Choosing moments to bound the energy of a C₁₂H₁₀ cation with one square and one pentagon in the Hubbard model

The neutral parent is C₁₂H₁₀, with the SMILES C=C1C(=C)C(=C2C=CC=C2)C1=C. Its 12 carbons, numbered in that order, have one π orbital each, and the 13 bonds are 1–2–3–4, 5–6–7–8–9–10, 11–12, 2–11, 3–5, 5–11 and 6–10. The Hamiltonian is H = −t Σ hᵢⱼ + U Σ nᵢ↑nᵢ↓, where hᵢⱼ = Σσ (c†ᵢσ cⱼσ + h.c.) hops along a bond. Here t = 1 and U = 3, so energies are in units of t.

E₀ is the lowest energy of this finite lattice model with 11 π electrons. Which of eight families of constraints raise a lower bound on it most?

Bounds are rounded outwards (lower ones down, upper ones up). Unless stated otherwise, gaps and percentages come from the printed numbers.

The Hückel levels are −2.490, −1.985, −1 (twice), −0.618, −0.550, 0.120, 0.729, 1, 1.618, 1.707 and 2.469, so 11 free electrons leave an open shell, with one in the orbital at −0.550, at a total of −14.74. With the interaction, the best determinant found gives E₀ ≤ −7.891, and a Lanczos vector of spin 1/2 over 731,808 determinants gives E₀ ≤ −9.186. Their difference, 1.295, serves as the correlation energy.

A ground state chosen with total Sᶻ = ½ makes the matrix ⟨A†B⟩ positive semidefinite for A, B in any list of operators, and has ⟨A†(Σnᵢ − 11)⟩ = ⟨A†(Sᶻ − ½)⟩ = 0, so the least ⟨H⟩ under these conditions is a lower bound. The first list has 1, cᵢσ, nᵢ, nᵢ↑nᵢ↓, cᵢ↑cᵢ↓, the spins Sᵢ and their adjoints. Averaging over the four permutations of the atoms that preserve H leaves 454 unknown moments, and the bound is −14.714. No state has the optimal moments found. They make atom 6 empty, single and double with probabilities p₀ = 0.000, p₁ = 1.000 and p₂ = 0.000, for which Cauchy–Schwarz limits √(⟨h₅₆⟩² + ⟨h₆₇⟩² + ⟨h₆,₁₀⟩²) to √(8p₁)(√p₀ + √p₂) = 0.00, yet they have √(1.208² + 0.937² + 0.937²) = 1.79.

At atom 2 the equations of motion are
  [c₂↑, H] = −c₁↑ − c₃↑ − c₁₁↑ + 3n₂↓c₂↑,
  [n₂↓c₂↑, H] = 3n₂↓c₂↑ − (n₂↓c₁↑ − S⁻₂c₁↓ + c†₁↓c₂↑c₂↓) − (n₂↓c₃↑ − S⁻₂c₃↓ + c†₃↓c₂↑c₂↓) − (n₂↓c₁₁↑ − S⁻₂c₁₁↓ + c†₁₁↓c₂↑c₂↓).
They suggest some of these eight candidates, each taken together with adjoints, spin-rotated images and i ↔ j:
- Hubbard operators: nᵢ↓cᵢ↑ on the 12 atoms
- bond hops: c†ᵢσ cⱼσ′ on the 13 bonds
- spin-dressed electrons: Sᶻᵢcⱼ↑ + S⁻ᵢcⱼ↓ on the 13 bonds
- pair-dressed holes: c†ⱼ↓cᵢ↑cᵢ↓ on the 13 bonds
- electron triples: cᵢ↑cᵢ↓cⱼ↑ on the 13 bonds
- spin-dressed Hubbard operators: Sᶻᵢ(nⱼ↓ − ½)cⱼ↑ + S⁻ᵢ(nⱼ↑ − ½)cⱼ↓ on the 13 bonds
- distant charge dressings: nᵢcₖ↑ on the 17 pairs i, k two bonds apart
- three-site density matrices: ρ ⪰ 0 on the 19 connected triples

Each round tries every candidate left. The table gives the share of the remaining gap that it closes, and the best is kept. A row ends when its family is kept, and too large means over 3500 moments. Nothing tried in round 4 reaches 2%, so we stop there. Figures for sets whose bounds aren't printed use unrounded values.

candidate | round 1 | round 2 | round 3 | round 4
Hubbard operators | 79%
bond hops | 64% | 1% | 3% | 1%
spin-dressed electrons | 0% | 51%
pair-dressed holes | 44% | 6% | 7% | too large
electron triples | 0% | 0% | 0% | 1%
spin-dressed Hubbard operators | 0% | 11% | 17% | too large
distant charge dressings | 1% | 8% | 3% | too large
three-site density matrices | 65% | 27% | 17%

round | added | moments | largest block | seconds for the kept set | E₀ ≥ | gap/correlation energy
1 | Hubbard operators | 650 | 23 | 0.5 | −10.365 | 91%
2 | spin-dressed electrons | 1375 | 31 | 2.8 | −9.763 | 45%
3 | three-site density matrices | 2738 | 31 | 18 | −9.663 | 37%

The spin-dressed electrons work together with the Hubbard operators: they raise the bound by under 0.001 in round 1, but by 0.602 in round 2. Once the Hubbard operators are in, the gain from three-site density matrices falls from 3.602 to 0.313. Leaving one family out of the final set multiplies its gap by 1.99 (Hubbard operators), 1.82 (spin-dressed electrons) and 1.21 (three-site density matrices).

Here are some uncertified moments of the optima found, beside the symmetry-averaged trial state's. Spin correlations are left out where the energy needn't fix them yet.

moment | round 1 | round 2 | round 3 | trial state
⟨n₁⟩ | 0.931 | 0.932 | 0.929 | 0.976
⟨n₂⟩ | 0.889 | 0.927 | 0.923 | 0.985
⟨n₃⟩ | 0.895 | 0.917 | 0.915 | 0.948
⟨n₄⟩ | 0.936 | 0.920 | 0.915 | 0.929
⟨n₅⟩ | 0.880 | 0.868 | 0.853 | 0.832
⟨n₁↑n₁↓⟩ | 0.050 | 0.067 | 0.068 | 0.096
⟨n₂↑n₂↓⟩ | 0.090 | 0.112 | 0.117 | 0.136
⟨n₃↑n₃↓⟩ | 0.096 | 0.111 | 0.116 | 0.130
⟨n₄↑n₄↓⟩ | 0.049 | 0.062 | 0.063 | 0.079
⟨n₅↑n₅↓⟩ | 0.067 | 0.088 | 0.090 | 0.100
⟨h₁₂⟩ | 1.303 | 1.312 | 1.312 | 1.448
⟨h₂₃⟩ | 0.740 | 0.734 | 0.743 | 0.615
⟨h₃₄⟩ | 1.278 | 1.295 | 1.290 | 1.379
⟨h₃₅⟩ | 0.806 | 0.790 | 0.802 | 0.764
⟨h₅₆⟩ | 0.975 | 1.054 | 1.068 | 1.101
⟨S₁·S₂⟩ | – | −0.393 | −0.380 | −0.470
⟨S₂·S₃⟩ | – | −0.145 | −0.093 | −0.076
⟨S₃·S₄⟩ | – | −0.379 | −0.364 | −0.414
⟨S₃·S₅⟩ | – | −0.144 | −0.104 | −0.094

The mean occupations per one-electron orbital, each rounded on its own, are:

level | round 1 | round 2 | round 3 | trial state
−2.490 | 1.947 | 1.933 | 1.931 | 1.918
−1.985 | 1.914 | 1.908 | 1.906 | 1.892
−1.000 | 1.688 | 1.777 | 1.796 | 1.822
−0.618 | 1.345 | 1.295 | 1.327 | 0.997
−0.550 | 1.352 | 1.339 | 1.325 | 1.710
0.120 | 0.611 | 0.401 | 0.365 | 0.222
0.729 | 0.210 | 0.194 | 0.184 | 0.191
1.000 | 0.141 | 0.142 | 0.135 | 0.163
1.618 | 0.050 | 0.102 | 0.112 | 0.113
1.707 | 0.051 | 0.081 | 0.079 | 0.082
2.469 | 0.002 | 0.051 | 0.046 | 0.068

With the multipliers checked in interval arithmetic, the families kept give −9.663 ≤ E₀ ≤ −9.186. For other values of U, here is the bracket with the first list and Hubbard operators, and the share of it that one more family closes. Families that would need 1800 moments or more in the original model are left out.

U | 1 | 2 | 4 | 8 | 16
E₀ ≤ | −12.415 | −10.604 | −8.093 | −5.677 | −4.096
E₀ ≥ | −12.758 | −11.393 | −9.570 | −7.667 | −6.174
bond hops | 2% | 2% | 1% | 1% | 1%
spin-dressed electrons | 52% | 52% | 50% | 48% | 48%
pair-dressed holes | 15% | 8% | 5% | 3% | 2%
electron triples | 0% | 0% | 0% | 0% | 0%
spin-dressed Hubbard operators | 12% | 11% | 11% | 12% | 21%
distant charge dressings | 12% | 9% | 7% | 5% | 7%